Temple's inequality for a quadratic-plus-quartic potential in five dimensions

(a) A particle in five dimensions has H = −∇² + V with V = r⁴/2 − 2r² (ħ²/2m = 1). E₀ is its lowest energy with angular momentum ℓ = 1. Enclose E₀ from the mean and variance of H in simple states, with a proved bound on the next level.
(b) As in (a), with V = 2r⁴ − 2r².
(c) As in (a), with V = 9r⁴ − 2r².

Bounds are rounded outwards (lower ones down, upper ones up), ρ is rounded down, and energy variances are rounded up. Gaps and percentages come from the rounded numbers as printed.

(a) Writing ψ = rYf(r), with Y a spherical harmonic, makes f a radial function in 7 dimensions, with ∇²f = f″ + 6f′/r and weight r⁶.

Let E₁ be the next level in this sector. The harmonic potential V₀ = 9r²/4 has levels eₙ = (3/2)(4n + 7). Since
  V − V₀ + 289/32 = r⁴/2 − 17r²/4 + 289/32 = (1/2)(r² − 17/4)² ≥ 0
min–max gives E₁ ≥ 33/2 − 289/32 = 239/32.

If E₁ ≥ ρ, then (H − E₀)(H − ρ) ≥ 0, so a state of mean energy η < ρ and variance σ² gives Temple's bounds η − σ²/(ρ − η) ≤ E₀ ≤ η. Take ρ = 37/5.

For f = φ = e^(−2r²/3), (H − 28/3)f = (r⁴/2 − 34r²/9)φ. Averaging over the normalized φ², ⟨rⁿ⁺²⟩/⟨rⁿ⟩ = 3(n + 7)/8, so ⟨r²⟩ = 21/8, ⟨r⁴⟩ = 567/64, ⟨r⁶⟩ = 18711/512 and ⟨r⁸⟩ = 729729/4096. Then
  (f, (H − 28/3)f) = ⟨r⁴/2 − 34r²/9⟩ = 567/128 − 119/12 = −2107/384
  ‖(H − 28/3)f‖² = ⟨r⁸/4 − 34r⁶/9 + 1156r⁴/81⟩ = 729729/16384 − 35343/256 + 2023/16 = 539329/16384
so η = 28/3 − 2107/384 = 1477/384 and σ² = 539329/16384 − (2107/384)² < 2.82. Thus E₀ ≥ 1477/384 − 2.82/(37/5 − 1477/384) > 3.05.

So 3.05 ≤ E₀ ≤ 3.85, a gap of 14% of the height above the bottom of the well (5.61). Numerically (uncertified) E₀ ≈ 3.611. On the same scale the lower bound misses it by 10%, and the upper by 4.3%. With the numerical E₁ ≈ 10.36 for ρ, this state would give about 3.413 (uncertified).

(b) The harmonic potential V₀ = 25r²/4 has levels eₙ = (5/2)(4n + 7). Since
  V − V₀ + 43/5 = 2r⁴ − 33r²/4 + 43/5 = 2(r² − 33/16)² + 59/640 ≥ 0
min–max gives E₁ ≥ 55/2 − 43/5 = 189/10.

Take ρ = 189/10.

For f = φ = e^(−7r²/6), (H − 49/3)f = (2r⁴ − 67r²/9)φ. Averaging over the normalized φ², ⟨rⁿ⁺²⟩/⟨rⁿ⟩ = 3(n + 7)/14, so ⟨r²⟩ = 3/2, ⟨r⁴⟩ = 81/28, ⟨r⁶⟩ = 2673/392 and ⟨r⁸⟩ = 104247/5488. Then
  (f, (H − 49/3)f) = ⟨2r⁴ − 67r²/9⟩ = 81/14 − 67/6 = −113/21
  ‖(H − 49/3)f‖² = ⟨4r⁸ − 268r⁶/9 + 4489r⁴/81⟩ = 104247/1372 − 19899/98 + 4489/28 = 22811/686
so η = 49/3 − 113/21 = 230/21 and σ² = 22811/686 − (113/21)² < 4.3. Thus E₀ ≥ 230/21 − 4.3/(189/10 − 230/21) > 10.411.

For f = (1 + r²)φ with φ = e^(−3r²/2), (H − 11)f = (2r⁶ − 9r⁴ + 11r² − 4)φ. Averaging over the normalized φ², ⟨rⁿ⁺²⟩/⟨rⁿ⟩ = (n + 7)/6, so ⟨r²⟩ = 7/6, ⟨r⁴⟩ = 7/4, ⟨r⁶⟩ = 77/24, ⟨r⁸⟩ = 1001/144, ⟨r¹⁰⟩ = 5005/288 and ⟨r¹²⟩ = 85085/1728. Then
  ‖f‖² = ⟨r⁴ + 2r² + 1⟩ = 7/4 + 7/3 + 1 = 61/12
  (f, (H − 11)f) = ⟨2r⁸ − 7r⁶ + 2r⁴ + 7r² − 4⟩ = 1001/72 − 539/24 + 7/2 + 49/6 − 4 = −8/9
  ‖(H − 11)f‖² = ⟨4r¹² − 36r¹⁰ + 125r⁸ − 214r⁶ + 193r⁴ − 88r² + 16⟩ = 85085/432 − 5005/8 + 125125/144 − 8239/12 + 1351/4 − 308/3 + 16 = 1027/216
so η = 11 + (−8/9)/(61/12) = 1981/183 and σ² = (1027/216)/(61/12) − (32/183)² < 0.905. Thus E₀ ≥ 1981/183 − 0.905/(189/10 − 1981/183) > 10.713.

So 10.713 ≤ E₀ ≤ 10.826, a gap of 1.0% of the height above the bottom of the well (11.3). Numerically (uncertified) E₀ ≈ 10.7952. On the same scale the lower bounds 10.411 and 10.713 miss it by 3.4% and 0.73%, and the upper bounds 10.953 and 10.826 by 1.4% and 0.27%. With the numerical E₁ ≈ 22.41 for ρ, the last state would give about 10.7470 (uncertified).

(c) The harmonic potential V₀ = 16r² has levels eₙ = 4(4n + 7). Since
  V − V₀ + 9 = 9r⁴ − 18r² + 9 = 9(r² − 1)² ≥ 0
min–max gives E₁ ≥ 44 − 9 = 35.

Take ρ = 35.

For f = φ = e^(−9r²/4), (H − 63/2)f = (9r⁴ − 89r²/4)φ. Averaging over the normalized φ², ⟨rⁿ⁺²⟩/⟨rⁿ⟩ = (n + 7)/9, so ⟨r²⟩ = 7/9, ⟨r⁴⟩ = 7/9, ⟨r⁶⟩ = 77/81 and ⟨r⁸⟩ = 1001/729. Then
  (f, (H − 63/2)f) = ⟨9r⁴ − 89r²/4⟩ = 7 − 623/36 = −371/36
  ‖(H − 63/2)f‖² = ⟨81r⁸ − 801r⁶/2 + 7921r⁴/16⟩ = 1001/9 − 6853/18 + 55447/144 = 16639/144
so η = 63/2 − 371/36 = 763/36 and σ² = 16639/144 − (371/36)² = 6055/648. Thus E₀ ≥ 763/36 − (6055/648)/(35 − 763/36) = 5827/284 > 20.51.

So 20.51 ≤ E₀ ≤ 21.20, a gap of 3.3% of the height above the bottom of the well (21.0). Numerically (uncertified) E₀ ≈ 20.877. On the same scale the lower bound misses it by 1.7%, and the upper by 1.5%. With the numerical E₁ ≈ 40.81 for ρ, this state would give about 20.718 (uncertified).